The saturation field of a spin-½ Heisenberg strip with three sites, two pentagons and two hexagons per cell

Each cell n ∈ ℤ has spins aₙ, bₙ and cₙ of length ½ (ħ = 1), and

H = H₀ − h Sᶻ_total, with H₀ = Σₙ [0.75 (aₙ·cₙ + aₙ·bₙ₊₁ + bₙ·cₙ₊₁) + bₙ·bₙ₊₁ + cₙ·aₙ₊₂].

Bracket h_sat, the least h at which the polarized state is a ground state.

Upper bounds are rounded up, after adding a tiny safety margin.

The polarized state has ⟨H₀⟩ = 3 × 0.75 × 1/4 + 2 × 1/4 = 1.0625 per cell. A magnon (one spin lowered by a step) of momentum k costs an eigenvalue of h + T, where the Hermitian matrix T has

T_aa = −1.25, T_bb = −1.75 + cos k, T_cc = −1.25, T_ab = 0.375 e^(ik), T_ac = 0.375 + 0.5 e^(−2ik), T_bc = 0.375 e^(ik).

With u = cos k, det(h + T) = h³ + uh² − 4.25h² − 0.75u²h − 2.5uh + (361/64)h + 1.125u⁴ − 0.75u³ + (51/128)u² + (99/64)u − 297/128. This is h(h − 1.125)(h − 2.125) at k = 0 and (h − 2.125)(h² − 3.125h + 0.75) at k = π. Over all k, the largest root in h occurs at k ≈ 0.903π. Below it a magnon lowers the energy, so h_sat ≥ h₁ ≈ 2.87035.

For each spin let ν = ½ − Sᶻ and β = S⁺. Then, summing the quadratic form over sites, H = const + β†(h + T)β + V, with

V = Σₙ [0.75 [ν(aₙ)ν(cₙ) + ν(aₙ)ν(bₙ₊₁) + ν(bₙ)ν(cₙ₊₁)] + ν(bₙ)ν(bₙ₊₁) + ν(cₙ)ν(aₙ₊₂)].

Every part is nonnegative at h₁, so h_sat = h₁ exactly.

For comparison, H is the sum of the translates of

K = (3/4) (a₂·c₂ + a₂·b₃ + b₁·c₂) + (1/2) (b₁·b₂ + b₂·b₃) + c₁·a₃ − h[(1/2) (aᶻ₂ + aᶻ₃ + cᶻ₁ + cᶻ₂) + (1/3) (bᶻ₁ + bᶻ₂ + bᶻ₃)],

whose polarized state lies below all its states with 1, 2, 3 and 4 magnons beyond h ≈ 3.00000, 2.737, 2.441 and 1.840 respectively (no larger number needs more than the highest of these), so h_sat ≤ 3.00001. Adding to K the best terms that cancel between translates gives 2.87036.

With coupling g on bₙ·bₙ₊₁ + cₙ·aₙ₊₂:

g | h₁ | reached at | best upper bound on b₁…a₄
−1 | 1.3097 | k ≈ 0.476π | 1.3180
0.25 | 1.6938 | k ≈ 0.740π | 1.6938
0.5 | 2.0404 | k ≈ 0.803π | 2.0405
1.5 | (33 + 3√89)/16 ≈ 3.8314 | k = π | 3.8314
2 | (41 + √1297)/16 ≈ 4.8134 | k = π | 4.8134
3 | (57 + 9√33)/16 ≈ 6.7938 | k = π | 6.7939